Density-matrix bounds for HOP⁻ as the P–O bond stretches, (9e, 7o)

The model geometry is Cs, with these bond lengths in Å: P–O 1.77; O–H 0.96. Angle: H–O–P 103°. From there P–O is set to r = 1.5, 1.77, 2.1, 2.6 and 3 Å, the pieces moving rigidly. At each point H is the Coulomb Hamiltonian of 9 electrons in the 7 natural orbitals of a ²A″ CASSCF/cc-pVDZ solution, with 8 inner orbitals (7 a′, 1 a″) kept full. This finite model is defined by its integrals in double precision, and its lower bounds say nothing about the continuum.

Orbitals at 1.77 Å (Cs labels; main atomic weights):
1 (a′): P 3s
2 (a″): O 2pπ
3 (a′): σ(O–H); O 2p 64%, H 1s 28%
4 (a′): σ(P–O); O 2p 69%, P 3p 24%
5 (a″): P 3pπ
6 (a′): σ*(P–O); P 3p 54%, O 2p 18%, non-valence 18%
7 (a′): σ*(O–H); H 1s 57%, O 2p 23%, non-valence 11%

E(r) is H's lowest doublet eigenvalue, in millihartree (mEh) from −416.117 hartree. The correlation energy will mean its depth below Φ, the high-spin determinant of these orbitals with most weight in that state. How do the lower bounds hold up along this path, and what do they prove about its shape?

Energy bounds are rounded outwards (lower ones down, upper ones up). The gaps and percentages that follow come from the printed numbers.

⟨H⟩ is linear in the one- and two-electron density matrices (the moments), so its minimum under conditions that every state obeys is a lower bound, here certified in interval arithmetic. The minimizing moments are called the optimum. With annihilators a, occupations n = a†a and their total N, ⟨B†B⟩ ≥ 0 for any linear combination B of monomials aa (D), a†a† (Q) or a†a (G). For aaa (T1) or a†aa (T2), the three-electron terms cancel in ⟨B†B + BB†⟩ ≥ 0. With S_z = S = 1/2, the sum rules are ⟨X(N↑ − 5)⟩ = ⟨X(N↓ − 4)⟩ = ⟨XS₊⟩ = 0 for X = 1 or a†a.

Full CI gives the trial state Ψ (²A″), which is numerically exact, so the gaps below are the lower bounds' own slack.
r | natural occupations | weight of Φ | correlation energy | E ≤
1.5 Å | 2.00 2.00 1.98 1.98 1.00 0.02 0.02 | 0.98 | 54.6 | −8.157
1.77 Å | 2.00 1.99 1.98 1.97 1.01 0.03 0.03 | 0.97 | 62.5 | −62.213
2.1 Å | 2.00 1.99 1.97 1.95 1.01 0.06 0.03 | 0.96 | 71.0 | −47.632
2.6 Å | 2.00 1.99 1.97 1.86 1.01 0.15 0.03 | 0.91 | 87.5 | −2.513
3 Å | 2.00 2.00 1.97 1.66 1.00 0.35 0.03 | 0.79 | 120 | 22.474

Lower bounds, with each gap as a share of the correlation energy:
r | DQ | DQG | DQG+T1 | DQG+T1+T2
1.5 Å | −190.9 (335%) | −10.17 (3.7%) | −9.059 (1.7%) | −8.244 (0.16%)
1.77 Å | −286 (358%) | −64.89 (4.3%) | −63.458 (2.0%) | −62.365 (0.24%)
2.1 Å | −316 (378%) | −51.16 (5.0%) | −49.284 (2.3%) | −47.835 (0.29%)
2.6 Å | −384 (436%) | −6.78 (4.9%) | −4.57 (2.4%) | −2.699 (0.21%)
3 Å | −436 (382%) | 18.42 (3.4%) | 20.711 (1.5%) | 22.310 (0.14%)
mean seconds | 0.4 | 0.6 | 1.1 | 7.9

Next is the DQG optimum, uncertified. An eigenvalue is the least value of a condition's mean square over B with coefficients of norm 1 (– if above −10⁻⁵).
r | DQG gap | largest difference from Ψ's occupations | T1 eigenvalue | T2 eigenvalue | gap closed by T1
1.5 Å | 2.013 | 0.0015 | −0.0014 | −0.0021 | 55%
1.77 Å | 2.677 | 0.0022 | −0.0020 | −0.0031 | 53%
2.1 Å | 3.528 | 0.0045 | −0.0031 | −0.0049 | 53%
2.6 Å | 4.267 | 0.0045 | −0.0043 | −0.0072 | 52%
3 Å | 4.054 | 0.0067 | −0.0055 | −0.0084 | 57%

At 1.77 Å, Ψ has the leading weights |2222100⟩ 0.970, |2220120⟩ 0.0083, |2202102⟩ 0.0076 (digits are occupations of that point's natural orbitals, in order). The DQG optimum violates T1, for example on orbitals 3 [σ(O–H)], 4 [σ(P–O)] and 7 [σ*(O–H)]. For B = a₇↓a₄↓a₃↓ (braces are anticommutators), {B†, B} = n₃↓n₄↓n₇↓ + (1−n₃↓)(1−n₄↓)(1−n₇↓) = 1 − n₃↓ − n₄↓ − n₇↓ + n₃↓n₄↓ + n₃↓n₇↓ + n₄↓n₇↓ has the mean 0.0002 in Ψ, but −0.0007 in that optimum. Alone, this inequality gives E ≥ −64.86, closing 1.1% of the gap.

That optimum also violates T2, for example on orbitals 3 [σ(O–H)], 4 [σ(P–O)], 6 [σ*(P–O)] and 7 [σ*(O–H)]. Take B₁ = a†₇↑a₆↓a₃↓ and B₂ = a†₇↑a₇↓a₄↓.
rounded mean of | Ψ | DQG
{B₁†, B₁} = n₃↓n₆↓(1−n₇↑) + (1−n₃↓)(1−n₆↓)n₇↑ = n₇↑ + n₃↓n₆↓ − n₃↓n₇↑ − n₆↓n₇↑ | 0.0190 | 0.0195
{B₂†, B₂} = n₄↓(1−n₇↑)n₇↓ + (1−n₄↓)n₇↑(1−n₇↓) | 0.0040 | 0.0027
{B₁†, B₂} = [(1−n₇↑) + n₇↑]a†₃↓a†₆↓a₇↓a₄↓ = a†₃↓a†₆↓a₇↓a₄↓ | −0.0084 | −0.0090
In the last column the cross term's size exceeds the Cauchy–Schwarz limit √(0.0195×0.0027) = 0.0073. For B = B₁ + 2B₂, ⟨B†B + BB†⟩ = 0.0195 + 4×0.0027 − 4×0.0090 = −0.0057, against 0.0014 in Ψ. Alone, this 2×2 block gains next to nothing.

At 2.6 Å, where the DQG gap is largest in mEh, Ψ has the leading weights |2222100⟩ 0.909, |2220120⟩ 0.060, |2202102⟩ 0.0093. The DQG optimum violates T1, for example on orbitals 3 [σ(O–H)], 4 [σ(P–O)] and 7 [σ*(O–H)]. Take B₁ = a₇↑a₄↓a₃↑ and B₂ = a₇↓a₄↑a₃↑.
rounded mean of | Ψ | DQG
{B₁†, B₁} = n₃↑n₄↓n₇↑ + (1−n₃↑)(1−n₄↓)(1−n₇↑) = 1 − n₃↑ − n₄↓ − n₇↑ + n₃↑n₄↓ + n₃↑n₇↑ + n₄↓n₇↑ | 0.0009 | −0.0003
{B₂†, B₂} = n₃↑n₄↑n₇↓ + (1−n₃↑)(1−n₄↑)(1−n₇↓) | 0.0018 | −0.0005
{B₁†, B₂} = [n₃↑ + (1−n₃↑)]a†₄↓a†₇↑a₇↓a₄↑ = a†₄↓a†₇↑a₇↓a₄↑ | 0.0010 | 0.0019
The last column's −0.0005 for B₂ is already impossible, and the cross term makes it worse. For B = B₁ − B₂, ⟨B†B + BB†⟩ = −0.0003 − 0.0005 − 2×0.0019 = −0.0046, against 0.0007 in Ψ. Alone, this 2×2 block gives E ≥ −6.67, closing 2.6% of the gap.

That optimum also violates T2, for example on orbitals 3 [σ(O–H)], 4 [σ(P–O)], 6 [σ*(P–O)] and 7 [σ*(O–H)]. Take B₁ = a†₄↓a₇↑a₃↑ and B₂ = a†₇↓a₇↑a₆↑.
rounded mean of | Ψ | DQG
{B₁†, B₁} = n₃↑(1−n₄↓)n₇↑ + (1−n₃↑)n₄↓(1−n₇↑) = n₄↓ − n₃↑n₄↓ + n₃↑n₇↑ − n₄↓n₇↑ | 0.0001 | 0.0013
{B₂†, B₂} = n₆↑n₇↑(1−n₇↓) + (1−n₆↑)(1−n₇↑)n₇↓ | 0.0017 | −0.0002
{B₁†, B₂} = [n₇↑ + (1−n₇↑)]a†₃↑a†₇↓a₆↑a₄↓ = a†₃↑a†₇↓a₆↑a₄↓ | −0.0003 | −0.0025
The last column's −0.0002 for B₂ is already impossible, and the cross term makes it worse. For B = B₁ + B₂, ⟨B†B + BB†⟩ = 0.0013 − 0.0002 − 2×0.0025 = −0.0039, against 0.0012 in Ψ. Alone, this 2×2 block gives E ≥ −6.75, closing 0.7% of the gap.

At 3 Å, Ψ has the leading weights |2222100⟩ 0.792, |2220120⟩ 0.142, |2221110⟩ 0.046. The DQG optimum violates T2, for example on orbitals 3 [σ(O–H)], 6 [σ*(P–O)] and 7 [σ*(O–H)]. For B = a†₆↑a₇↓a₃↓, {B†, B} = n₃↓(1−n₆↑)n₇↓ + (1−n₃↓)n₆↑(1−n₇↓) = n₆↑ − n₃↓n₆↑ + n₃↓n₇↓ − n₆↑n₇↓ has the rounded mean 0.000 in Ψ, but −0.002 in that optimum. Alone, this inequality, the better of two tried, gives E ≥ 18.51, closing 2.2% of the gap.

One point's lower bound and another's upper bound enclose E(3 Å) − E(1.77 Å), which the trial energies put at 84.687.
conditions | at least | at most | width over that
DQG | 18.42 − (−62.213) = 80.633 | 22.474 − (−64.89) = 87.364 | 7.9%
DQG+T1 | 20.711 − (−62.213) = 82.924 | 22.474 − (−63.458) = 85.932 | 3.6%
DQG+T1+T2 | 22.310 − (−62.213) = 84.523 | 22.474 − (−62.365) = 84.839 | 0.37%
DQG proves that 1.77 Å is the lowest of these points in this orbital space, whereas DQ cannot rule out 1.5 Å, 2.1 Å, 2.6 Å or 3 Å.